Three-index conditions on a few orbitals: cyclic P₃⁺, (10e, 10o)

The model geometry is D3h, with these bond lengths in Å: P1–P2, P1–P3, P2–P3 2.11. H is the Coulomb Hamiltonian of 10 electrons in the 10 natural orbitals of a ¹A₁ CASSCF/cc-pVTZ solution, with 17 inner orbitals (9 a₁, 1 a₂, 2 b₁, 5 b₂) kept full. This finite model is defined by its integrals in double precision, and its lower bounds say nothing about the continuum.

Orbitals (C2v labels; main atomic weights):
1 (b₂): mainly s; P2/P3 3s 73%, P1 3p 12%
2 (a₁): σ(P1–P2, P1–P3); P2/P3 3p 51%, P1 3p 41%
3 (a₁): σ(P2–P3); P2/P3 3p 91%
4 (b₂): σ(P1–P2, P1–P3); P2/P3 3p 51%, P1 3p 39%
5 (b₁): π(P–P); P2/P3 3p 65%, P1 3p 31%
6 (b₂): σ*(P2–P3); P2/P3 3p 73%, P1 3p 26%
7 (a₂): π*(P2–P3); P2/P3 3p 97%
8 (b₁): π*(P1–P2, P1–P3); P1 3p 59%, P2/P3 3p 32%
9 (a₁): σ*(P1–P2, P1–P3); P2/P3 3p 40%, P1 3p 34%, non-valence 12%
10 (b₂): σ*(P2–P3); P2/P3 3p 59%, P1 3p 19%

The determinant Φ with occupations |2222200000⟩ lies at −1021.9785 hartree. E is H's lowest singlet eigenvalue, in millihartree (mEh) from there, and −E will be called the correlation energy. On which orbitals must T1 and T2′ be imposed to mend the DQG lower bound?

Energy bounds are rounded outwards (lower ones down, upper ones up). The gaps and percentages that follow come from the printed numbers.

⟨H⟩ is linear in the one- and two-electron density matrices (the moments), so its minimum under conditions that every state obeys is a lower bound, here certified in interval arithmetic. The minimizing moments are called the optimum. With annihilators a, occupations n = a†a and their total N, ⟨B†B⟩ ≥ 0 for any linear combination B of monomials aa (D), a†a† (Q) or a†a (G). For aaa (T1) or a†aa (T2), the three-electron terms cancel in ⟨B†B + BB†⟩ ≥ 0. T2′ is ⟨B†B + CC†⟩ ≥ 0, where C is of type a†aa and B adds single annihilators to it. The moments are spin-invariant, and obey the sum rules ⟨X(N − 10)⟩ = ⟨XS_z⟩ = 0 for X = 1 or a†a.

Full CI (4,960 ¹A₁ functions) gives a state Ψ with the leading weights |2222200000⟩ 0.893, |2222000200⟩ 0.0097, |2222002000⟩ 0.0094, |2212111000⟩ 0.0087, |2221110100⟩ 0.0083, |2122100110⟩ 0.0066 and occupations 1.985, 1.966, 1.955, 1.952, 1.915, 0.059, 0.055, 0.049, 0.034, 0.030. Ψ proves E ≤ −108.455 and is numerically exact, so a lower bound's gap to that is its own slack. DQG gives E ≥ −142.6 in 0.8 s, a gap of 34.145 mEh, or 31% of the correlation energy.

Restricted to k orbitals, T1 and T2′ are matrices with one row for each operator, or k(2k² − k + 1) spin-adapted rows. The DQG optimum, with (uncertified) occupations 1.962, 1.950, 1.932, 1.922, 1.908, 0.074, 0.084, 0.082, 0.045, 0.043, violates them by over 10⁻⁵ on 7 of the 45 pairs, 63 of the 120 triples and 180 of the 210 quadruples of orbitals. An eigenvalue is the least value of a condition's mean square over B with coefficients of norm 1. Each line below adds the conditions on one of the most violated sets to DQG, or on all sets of a size at once, as separate matrices.
orbitals | rows | lowest eigenvalue | E ≥ | DQG gap closed
{5,6} | 14 | −0.011 | −142.3 | 0.9%
{2,7} | 14 | −0.0053 | −142.6 | 0%
{5,6,9} | 48 | −0.013 | −142.1 | 1.5%
{5,7,8} | 48 | −0.013 | −141.8 | 2.3%
{5,6,10} | 48 | −0.012 | −142.3 | 0.9%
{4,5,6,8} | 116 | −0.016 | −141.7 | 2.6%
{1,4,5,6} | 116 | −0.015 | −141.7 | 2.6%
{5,6,9,10} | 116 | −0.014 | −142.0 | 1.8%
{1,5,6,8} | 116 | −0.014 | −141.4 | 3.5%
all pairs | 630 | – | −142.2 | 1.2%
all triples | 5760 | – | −140.4 | 6.4%

Now grow the best of those quadruples, 1 [mainly s], 5 [π(P–P)], 6 [σ*(P2–P3)] and 8 [π*(P1–P2, P1–P3)], by adding each time the orbital that exposes the lowest eigenvalue. The DQG optimum violates T1 on the set. Take B₁ = a₈↑a₆↑a₅↓, B₂ = a₈↓a₅↑a₁↑ and B₃ = a₈↑a₆↓a₅↑, with {B₁†, B₂} = 0 (braces are anticommutators).
rounded mean of | Ψ | DQG
{B₁†, B₁} = n₅↓n₆↑n₈↑ + (1−n₅↓)(1−n₆↑)(1−n₈↑) = 1 − n₅↓ − n₆↑ − n₈↑ + n₅↓n₆↑ + n₅↓n₈↑ + n₆↑n₈↑ | 0.0247 | 0.0108
{B₂†, B₂} = n₁↑n₅↑n₈↓ + (1−n₁↑)(1−n₅↑)(1−n₈↓) | 0.0118 | 0.0100
{B₃†, B₃} = n₅↑n₆↓n₈↑ + (1−n₅↑)(1−n₆↓)(1−n₈↑) | 0.0177 | 0.0067
{B₁†, B₃} = [n₈↑ + (1−n₈↑)]a†₅↓a†₆↑a₆↓a₅↑ = a†₅↓a†₆↑a₆↓a₅↑ | 0.0024 | 0.0083
{B₂†, B₃} = −[n₅↑ + (1−n₅↑)]a†₁↑a†₈↓a₈↑a₆↓ = −a†₁↑a†₈↓a₈↑a₆↓ | 0.0000 | 0.0036
For B = 2B₁ + B₂ − 3B₃, the last column gives ⟨B†B + BB†⟩ = 4×0.0108 + 0.0100 + 9×0.0067 − 12×0.0083 − 6×0.0036 = −0.0077, against 0.2411 in Ψ.
The DQG optimum violates T2′ on the set. Take B₁ = a†₆↓a₈↑a₅↓ and B₂ = a†₆↑a₈↑a₅↑.
rounded mean of | Ψ | DQG
{B₁†, B₁} = n₅↓(1−n₆↓)n₈↑ + (1−n₅↓)n₆↓(1−n₈↑) = n₆↓ − n₅↓n₆↓ + n₅↓n₈↑ − n₆↓n₈↑ | 0.014 | 0.003
{B₂†, B₂} = n₅↑(1−n₆↑)n₈↑ + (1−n₅↑)n₆↑(1−n₈↑) | 0.007 | −0.001
{B₁†, B₂} = −[n₈↑ + (1−n₈↑)]a†₅↓a†₆↑a₆↓a₅↑ = −a†₅↓a†₆↑a₆↓a₅↑ | −0.002 | −0.008
The last column's −0.001 for B₂ is already impossible, and the cross term makes it worse. For B = B₁ + B₂, ⟨B†B + BB†⟩ = 0.003 − 0.001 − 2×0.008 = −0.014, against 0.017 in Ψ. With 116 rows on {1,5,6,8} (1.0 s), E ≥ −141.4: 3.5% of the DQG gap is closed.

Adding orbital 2, 3, 4, 7, 9 or 10 would expose an eigenvalue of −0.0026, −0.0018, −0.015, −0.011, −0.0066 or −0.0052, so 4 [σ(P1–P2, P1–P3)] is next. The previous optimum violates T1 on the enlarged set. Take B₁ = a₅↑a₄↓a₁↑, B₂ = a₅↓a₄↑a₁↑, B₃ = a₈↑a₆↓a₁↑ and B₄ = a₈↓a₆↑a₁↑.
rounded mean of | Ψ | optimum
{B₁†, B₁} = n₁↑n₄↓n₅↑ + (1−n₁↑)(1−n₄↓)(1−n₅↑) = 1 − n₁↑ − n₄↓ − n₅↑ + n₁↑n₄↓ + n₁↑n₅↑ + n₄↓n₅↑ | 0.9334 | 0.9384
{B₂†, B₂} = n₁↑n₄↑n₅↓ + (1−n₁↑)(1−n₄↑)(1−n₅↓) | 0.9329 | 0.9371
{B₃†, B₃} = n₁↑n₆↓n₈↑ + (1−n₁↑)(1−n₆↓)(1−n₈↑) | 0.0092 | 0.0116
{B₄†, B₄} = n₁↑n₆↑n₈↓ + (1−n₁↑)(1−n₆↑)(1−n₈↓) | 0.0088 | 0.0112
{B₁†, B₂} = [n₁↑ + (1−n₁↑)]a†₄↓a†₅↑a₅↓a₄↑ = a†₄↓a†₅↑a₅↓a₄↑ | −0.0018 | −0.0009
{B₁†, B₃} = [n₁↑ + (1−n₁↑)]a†₄↓a†₅↑a₈↑a₆↓ = a†₄↓a†₅↑a₈↑a₆↓ | 0.0521 | 0.0797
{B₁†, B₄} = [n₁↑ + (1−n₁↑)]a†₄↓a†₅↑a₈↓a₆↑ = a†₄↓a†₅↑a₈↓a₆↑ | −0.0155 | −0.0425
{B₂†, B₃} = [n₁↑ + (1−n₁↑)]a†₄↑a†₅↓a₈↑a₆↓ = a†₄↑a†₅↓a₈↑a₆↓ | −0.0155 | −0.0425
{B₂†, B₄} = [n₁↑ + (1−n₁↑)]a†₄↑a†₅↓a₈↓a₆↑ = a†₄↑a†₅↓a₈↓a₆↑ | 0.0521 | 0.0797
{B₃†, B₄} = [n₁↑ + (1−n₁↑)]a†₆↓a†₈↑a₈↓a₆↑ = a†₆↓a†₈↑a₈↓a₆↑ | −0.0017 | −0.0036
For B = B₁ − B₂ − 7B₃ + 7B₄, the last column gives ⟨B†B + BB†⟩ = 0.9384 + 0.9371 + 49×0.0116 + 49×0.0112 + 2×0.0009 − 14×0.0797 − 14×0.0425 − 14×0.0425 − 14×0.0797 + 98×0.0036 = −0.0743, against 1.0257 in Ψ.
The previous optimum violates T2′ on the enlarged set. Take B₁ = a†₅↓a₈↑a₆↑, B₂ = a†₈↓a₈↑a₄↑ and B₃ = a†₆↓a₈↑a₅↑.
rounded mean of | Ψ | optimum
{B₁†, B₁} = (1−n₅↓)n₆↑n₈↑ + n₅↓(1−n₆↑)(1−n₈↑) = n₅↓ − n₅↓n₆↑ − n₅↓n₈↑ + n₆↑n₈↑ | 0.9260 | 0.9308
{B₂†, B₂} = n₄↑n₈↑(1−n₈↓) + (1−n₄↑)(1−n₈↑)n₈↓ | 0.0125 | 0.0121
{B₃†, B₃} = n₅↑(1−n₆↓)n₈↑ + (1−n₅↑)n₆↓(1−n₈↑) | 0.0076 | 0.0058
{B₁†, B₂} = −[n₈↑ + (1−n₈↑)]a†₆↑a†₈↓a₅↓a₄↑ = −a†₆↑a†₈↓a₅↓a₄↑ | −0.0521 | −0.0797
{B₁†, B₃} = −[n₈↑ + (1−n₈↑)]a†₆↑a†₆↓a₅↓a₅↑ = −a†₆↑a†₆↓a₅↓a₅↑ | 0.0068 | −0.0112
{B₂†, B₃} = −[n₈↑ + (1−n₈↑)]a†₄↑a†₆↓a₈↓a₅↑ = −a†₄↑a†₆↓a₈↓a₅↑ | −0.0022 | −0.0058
For B = B₁ + 8B₂ + 8B₃, the last column gives ⟨B†B + BB†⟩ = 0.9308 + 64×0.0121 + 64×0.0058 − 16×0.0797 − 16×0.0112 − 128×0.0058 = −0.1204, against 1.2060 in Ψ. With 230 rows on {1,4,5,6,8} (1.2 s), E ≥ −140.0: 7.6% of the DQG gap is closed.

Adding orbital 2, 3, 7, 9 or 10 would expose an eigenvalue of −0.0030, −0.0079, −0.011, −0.0088 or −0.011, so 10 [σ*(P2–P3)] is next. The previous optimum violates T2′ on the enlarged set. Take B₁ = a†₄↓a₆↓a₁↑ and B₂ = a†₁↓a₁₀↓a₁↑.
rounded mean of | Ψ | optimum
{B₁†, B₁} = n₁↑(1−n₄↓)n₆↓ + (1−n₁↑)n₄↓(1−n₆↓) = n₄↓ − n₁↑n₄↓ + n₁↑n₆↓ − n₄↓n₆↓ | 0.0173 | 0.0228
{B₂†, B₂} = n₁↑(1−n₁↓)n₁₀↓ + (1−n₁↑)n₁↓(1−n₁₀↓) | 0.0031 | 0.0003
{B₁†, B₂} = −[n₁↑ + (1−n₁↑)]a†₁↓a†₆↓a₁₀↓a₄↓ = −a†₁↓a†₆↓a₁₀↓a₄↓ | 0.0019 | 0.0069
In the last column the cross term's size exceeds the Cauchy–Schwarz limit √(0.0228×0.0003) = 0.0026. For B = B₁ − 3B₂, ⟨B†B + BB†⟩ = 0.0228 + 9×0.0003 − 6×0.0069 = −0.0159, against 0.0338 in Ψ. With 402 rows on {1,4,5,6,8,10} (1.7 s), E ≥ −138.1: 13% of the DQG gap is closed.

Adding orbital 2, 3, 7 or 9 would expose an eigenvalue of −0.0049, −0.0078, −0.014 or −0.0092, so 7 [π*(P2–P3)] is next. The previous optimum violates T1 on the enlarged set. Take B₁ = a₈↓a₈↑a₇↑ and B₂ = a₇↑a₅↓a₅↑.
rounded mean of | Ψ | optimum
{B₁†, B₁} = n₇↑n₈↑n₈↓ + (1−n₇↑)(1−n₈↑)(1−n₈↓) = 1 − n₇↑ − n₈↑ − n₈↓ + n₇↑n₈↑ + n₇↑n₈↓ + n₈↑n₈↓ | 0.939 | 0.945
{B₂†, B₂} = n₅↑n₅↓n₇↑ + (1−n₅↑)(1−n₅↓)(1−n₇↑) | 0.018 | 0.011
{B₁†, B₂} = [n₇↑ + (1−n₇↑)]a†₈↑a†₈↓a₅↓a₅↑ = a†₈↑a†₈↓a₅↓a₅↑ | −0.099 | −0.120
In the last column the cross term's size exceeds the Cauchy–Schwarz limit √(0.945×0.011) = 0.102. For B = B₁ + 6B₂, ⟨B†B + BB†⟩ = 0.945 + 36×0.011 − 12×0.120 = −0.099, against 0.399 in Ψ.
The previous optimum violates T2′ on the enlarged set. Take B₁ = a†₅↓a₈↑a₇↑ and B₂ = a†₈↓a₇↑a₅↑.
rounded mean of | Ψ | optimum
{B₁†, B₁} = (1−n₅↓)n₇↑n₈↑ + n₅↓(1−n₇↑)(1−n₈↑) = n₅↓ − n₅↓n₇↑ − n₅↓n₈↑ + n₇↑n₈↑ | 0.9303 | 0.9476
{B₂†, B₂} = n₅↑n₇↑(1−n₈↓) + (1−n₅↑)(1−n₇↑)n₈↓ | 0.0168 | 0.0122
{B₁†, B₂} = [n₇↑ + (1−n₇↑)]a†₈↑a†₈↓a₅↓a₅↑ = a†₈↑a†₈↓a₅↓a₅↑ | −0.0994 | −0.1196
In the last column the cross term's size exceeds the Cauchy–Schwarz limit √(0.9476×0.0122) = 0.1075. For B = B₁ + 7B₂, ⟨B†B + BB†⟩ = 0.9476 + 49×0.0122 − 14×0.1196 = −0.1290, against 0.3619 in Ψ. With 644 rows on {1,4,5,6,7,8,10} (2.4 s), E ≥ −136.5: 18% of the DQG gap is closed.

Adding orbital 2, 3 or 9 would expose an eigenvalue of −0.017, −0.017 or −0.012, so 2 [σ(P1–P2, P1–P3)] is next. With 968 rows on {1,2,4,5,6,7,8,10} (4.4 s), E ≥ −131.8: 32% of the DQG gap is closed.

Adding orbital 3 or 9 would expose an eigenvalue of −0.021 or −0.019, so 3 [σ(P2–P3)] is next. With 1,386 rows on {1,2,3,4,5,6,7,8,10} (8.4 s), E ≥ −123.60: 56% of the DQG gap is closed.

Orbital 9 [σ*(P1–P2, P1–P3)] comes last. With 1,910 rows on {1,2,3,4,5,6,7,8,9,10} (18 s), E ≥ −109.728: 96% of the DQG gap is closed, and 1.273 mEh (1.2% of the correlation energy) is left.

So 9 of the 10 orbitals, with 73% of the rows, bring 58% of what all 10 gain.